Lowest level of a dodecomino with free, hard and attractive walls

· A B ·
C D E F
G H I ·
J K L ·

In the union of these 12 unit squares, a particle has the energy ∫|∇ψ|² + ∮αψ², so that ∂ψ/∂n + αψ = 0 on the boundary. Here α = −1 along the right of IL and the right of F; α = ∞ (hard, ψ = 0) along the left of CGJ, the right of B and the top of F; and α = 0 (free, or Neumann) on every other wall. Bound the lowest eigenvalue λ, in the continuum, and decide its sign. Also bound s = ∫ψ² over the walls with α = −1, for the normalized ground state.

Bounds are rounded outwards (lower ones down, upper ones up). Gaps and the bounds on s come from the printed numbers.

Along a straight run of squares, the energy per unit probability is at least the lowest level of an interval with the same length and end coefficients.

direction | runs | length | α at the ends | level ≥
along x | AB | 2 | 0, ∞ | 0.616
along x | CDEF | 4 | −1, ∞ | −0.999
along x | GHI, JKL | 3 | −1, ∞ | −0.990
along y | ADHK, BEIL | 4 | 0, 0 | 0
along y | CGJ | 3 | 0, 0 | 0
along y | F | 1 | 0, ∞ | 2.467

No square's two runs are cheaper than C's, so slicing gives λ ≥ −0.999.

From above, try a piecewise bilinear ψ with these corner values:

 ·  1  0  0  ·
 0  1  1  0  0
 0  1  3  4  1
 0  2  5 14  ·
 0  2  6 17  ·

Summed over A to L, ∫|∇ψ|² = (4 + 4 + 6 + 16 + 58 + 60 + 16 + 52 + 430 + 24 + 76 + 628)/6 = 229 and ∫ψ² = (22 + 4 + 12 + 88 + 172 + 84 + 28 + 298 + 1720 + 48 + 544 + 4282)/36 = 1217/6. The integral of ψ² is 992/3 where α = −1. So λ ≤ −610/1217 ≤ −0.5012.

Hersch's method gives each shared edge its own number p, and adds p∫ψ² over that edge to the energy on one side and −p∫ψ² on the other, which changes nothing in total. Each square then separates into intervals with these Robin coefficients at their ends (α at walls), and λ is at least the lowest square's level. The table gives each interval's two coefficients and its ground state, with rounded constants and coordinates measured within the square, and adds up the exact levels, each rounded down.

square | x ends: ground state | y ends: ground state | level ≥
A | (0, 0.25): cos(0.480x) | (−0.69, 0): cosh(0.939(1−y)) | 0.230 − 0.882 = −0.652
B | (−0.25, ∞): sin(1.39(1−x)) | (−1.48, 0): cosh(1.60(1−y)) | 1.941 − 2.575 = −0.634
C | (∞, −1.02): sinh(0.245x) | (−0.49, 0): cosh(0.763(1−y)) | −0.061 − 0.582 = −0.643
D | (1.02, −0.68): sinh(0.564x + 0.62) | (−0.6, 0.69): sinh(0.561(1−y) + 1.1) | −0.319 − 0.315 = −0.634
E | (0.68, 1.42): cos(1.31x − 0.48) | (−1.53, 1.48): cosh(1.53(1−y) + 2.0) | 1.707 − 2.349 = −0.642
F | (−1.42, −1): cosh(1.76(1−x) − 0.64) | (0, ∞): cos(πy/2) | −3.101 + 2.467 = −0.634
G | (∞, −1.23): sinh(0.850x) | (−0.27, 0.49): sin(0.286(1−y) + 0.53) | −0.723 + 0.081 = −0.642
H | (1.23, −0.88): sinh(0.812x + 0.79) | (−0.36, 0.6): sin(0.149(1−y) + 0.24) | −0.659 + 0.022 = −0.637
I | (0.88, −1): cosh(1.02x + 1.3) | (−0.39, 1.53): sin(0.625(1−y) + 0.39) | −1.039 + 0.390 = −0.649
J | (∞, −1.28): sinh(0.943x) | (0, 0.27): cos(0.497y) | −0.889 + 0.247 = −0.642
K | (1.28, −1.02): sinh(0.983x + 1.0) | (0, 0.36): cos(0.566y) | −0.967 + 0.320 = −0.647
L | (1.02, −1): sinh(0.997x + 2.2) | (0, 0.39): cos(0.587y) | −0.994 + 0.344 = −0.650

Hence λ ≥ −0.652, set by A. Subdividing tightens this. Each row below uses the optimal p on its grid for the lower bound, and Rayleigh–Ritz with piecewise biquadratic functions for the upper one. The best trial state's kinetic energy is 1.28. Graded parts grow as 1:3:5:… from both ends.

parts per side | numbers p | functions | lower | upper | gap/kinetic energy | time
1 | 16 | 53 | −0.648 | −0.610 | 3.0% | 5 ms
2 equal | 80 | 203 | −0.635 | −0.617 | 1.4% | 10 ms
4 graded | 352 | 791 | −0.6252 | −0.6201 | 0.40% | 30 ms
8 graded | 1472 | 3119 | −0.6221 | −0.6207 | 0.11% | 0.1 s
16 graded | 6016 | 12383 | −0.62118 | −0.62082 | 0.028% | 0.6 s

The attraction pulls λ below zero, which the bilinear trial state is the first to prove.

If α = −1 is changed to β, the old ground state shows that the new level is at most −0.62082 + (β + 1)s.

β | lower | upper | hence
−1.5 | −1.8219 | −1.8211 | s ≤ 2.41
−1.1 | −0.82123 | −0.82059 | s ≤ 2.01
−0.9 | −0.44107 | −0.44047 | s ≥ 1.79
−0.5 | 0.10078 | 0.10133 | s ≥ 1.44

The best biquadratic trial state has s = 1.90, with 99.5% along the right of IL and 0.5% along the right of F.